Weighted clusters for a compass-type model on a six-coordinated trigonal net, K = (1, 0.5)

Spins 1/2 with Pauli matrices σ = (X, Y, Z) sit on an infinite six-coordinated trigonal net. Its 3D cell has three sites (A1 to A3), and A1(1,0,0) is A1 shifted by (1,0,0) cells. Each cell's nine bonds form two symmetry classes:
class 1, K₁ = 1: x-bonds A1–A1(1,0,0), A2–A2(0,1,0), A3–A3(0,0,1) (making chains)
class 2, K₂ = 0.5: y-bonds A1–A2(1,−1,0), A1–A3(1,0,−1), A2–A3(0,1,−1); z-bonds A1–A2, A1–A3, A2–A3 (making sheets)
H = Σ K σᵞᵢσᵞⱼ counts each bond once. Here γ is the bond's own axis. Bound the ground-state energy per site, e.

Bounds are rounded outwards (lower ones down, upper ones up). Gaps and percentages come from the printed numbers.

Let k₁, k₂ be the means of ⟨σᵞσᵞ⟩ over each class. Then e = k₁ + k₂. A symmetry that permutes the bonds' axes permutes X, Y and Z with them, by a rotation that includes time reversal if the permutation is odd. A site's half of its bonds splits by axis into anticommuting sums, with norms (1, 0.5, 0.5) at A1. Their squares add, so e ≥ −√(1² + 0.5² + 0.5²) ≥ −1.2248.

Any state bounds e from above. These repeat a unit along the given cell vectors, perhaps with commuting or disjoint gates on top, so that interval arithmetic can evaluate them on the infinite lattice.
optimized unit | repeated by | e ≤
six unentangled spins | (1,−1,0) (0,1,1) (0,1,−1) | −1 + 10⁻⁶
six spins with 18 commuting gates exp(−iθSᶻSᶻ), one a bond, in local axes | (1,−1,0) (0,1,1) (0,1,−1) | −1.0545
one 12-site cluster | (1,1,0) (1,0,−2) (1,−1,0) | −1.0276
one 12-site cluster joined by three 4-site gates | (1,1,0) (1,0,−2) (1,−1,0) | −1.0379

For Anderson's cluster bound, spread one cell's total couplings, 3 for k₁ and 3 for k₂, over the matching terms in a cluster, to make an operator W. Averaged over its symmetry copies, ⟨W⟩ = 3e in the ground state, so e ≥ λ/3 for its lowest eigenvalue λ. The weights can be tuned, and other terms added with weights that cancel over equivalent places, since neither changes that average. These are five of 38 clusters tried with tuned weights, each the best trade-off of bound and simplicity in its size range, except II, picked as a weaker contrast:
I, A1 with five of its six neighbours: A1, A1(−1,0,0), A2(1,−1,0), A3(1,0,−1), A2, A3
II, a class-2 triangle with three of its twelve neighbours: A1, A2(1,−1,0), A3(1,0,−1), A1(1,0,0), A2(1,0,0), A3(1,0,0)
III, A1 with its six neighbours: A1, A1(1,0,0), A1(−1,0,0), A2, A3, A2(1,−1,0), A3(1,0,−1)
IV, A1 with its six neighbours and four further sites: A1, A1(−1,0,0), A2(1,−1,0), A3(1,0,−1), A1(1,0,0), A2, A3, A2(0,−1,0), A3(0,0,−1), A2(−1,0,0), A3(−1,0,0)
V, A1 with its six neighbours and six further sites: A1, A1(−1,0,0), A2(1,−1,0), A3(1,0,−1), A1(1,0,0), A2, A3, A2(0,−1,0), A3(0,0,−1), A2(1,0,0), A3(1,0,0), A2(−1,0,0), A3(−1,0,0)

The table has certified lower bounds on e, with the number of free weights in brackets. The gap is from a row's best bound to the best trial state's energy, relative to that energy's magnitude, 1.0545.
cluster | sites | bonds by class | equal weights | tuned weights | added pair terms | added four-site terms | gap | seconds
I | 6 | 1+6 | −1.3334 | −1.0972 (3) | −1.0972 (13) | −1.0972 (39) | 4.0% | 0.3
II | 6 | 3+6 | −1.1548 | none free | none free | none free | 9.5% | 0.1
III | 7 | 2+6 | −1.3334 | −1.0972 (1) | −1.0972 (5) | none free | 4.0% | 0.2
IV | 11 | 4+12 | −1.2081 | −1.0686 (9) | −1.0686 (62) | not run | 1.3% | 4
V | 13 | 6+15 | −1.1433 | −1.0671 (12) | not run | not run | 1.2% | 21
On V, tuned weights close 86% of the gap from −1.1433.

Number the sites of IV from 1 to 11. Each row's terms share its weight evenly.
for | terms | equal weight | mean in a ground state of that W | tuned weight
k₁ | 1–2 | 0.75 | −0.978 | 2.285
k₁ | 1–5 | 0.75 | −0.991 | 0.695
k₁ | 6–8, 7–9 | 1.5 | −0.949 | 0.02
k₂ | 1–3, 1–4 | 0.5 | 0.000 | 0.819
k₂ | 1–6, 1–7 | 0.5 | −0.077 | 0.824
k₂ | 2–8, 2–9 | 0.5 | −0.106 | 0.574
k₂ | 2–10, 2–11 | 0.5 | 0.000 | 0.571
k₂ | 3–4 | 0.25 | −1.000 | 0.062
k₂ | 6–7 | 0.25 | −0.266 | 0.063
k₂ | 8–9 | 0.25 | −0.266 | 0.045
k₂ | 10–11 | 0.25 | −1.000 | 0.042
Equal weights let k₂ be −1.000 on 10–11 but 0.000 on the equivalent 2–10. Tuning gives these two terms the weights 0.042 and 0.29, and both means become −0.137 in a mixture of the tuned W's lowest states. With these rounded weights, interval Cholesky factorization proves W ≥ −3.2059, so e ≥ −1.0687. The table's −1.0686 comes from a separate certificate, with the weights tuned to seven decimals.

The best lower bound is the table's entry for V with tuned weights, whose certificate isn't printed. So −1.0671 ≤ e ≤ −1.0545, which is 0.0545 to 0.0671 below the unentangled state's −1. Diagonalizing 15 sites with periods (1,0,1) (1,−1,−1) (0,2,−1) gives an uncertified −0.7559, which the upper bound rules out for the infinite lattice.
uncertified mean | optimum of cluster V | best trial state | difference × coefficient in e
k₁ | −0.9336 | −0.9532 | −0.0196
k₂ | −0.1334 | −0.1014 | 0.0320
The last column adds up to 0.0124, which differs from cluster V's gap of 0.0126 owing to rounding.

Retuning cluster IV, without added terms, at other values of K₂ gives these bounds, beside its uncertified means:
K₂ | e ≥ | k₁ | k₂
−0.1 | −1.0028 | −1.00 | 0.03
0.1 | −1.0026 | −1.00 | −0.03
0.3 | −1.0244 | −0.97 | −0.08
0.7 | −1.1320 | −0.88 | −0.18
0.9 | −1.2097 | −0.84 | −0.21
1.3 | −1.4005 | −0.72 | −0.26
Used as a trial state at another K₂, the original ground state has energy e + (2k₂)(K₂ − 0.5), which can't be below that row's bound. Since e ≤ −1.0545, K₂ = 0.7 gives k₂ ≥ (−1.1320 + 1.0545)/0.4 ≥ −0.194 and K₂ = 0.3 gives k₂ ≤ (−1.0244 + 1.0545)/(−0.4) ≤ −0.075.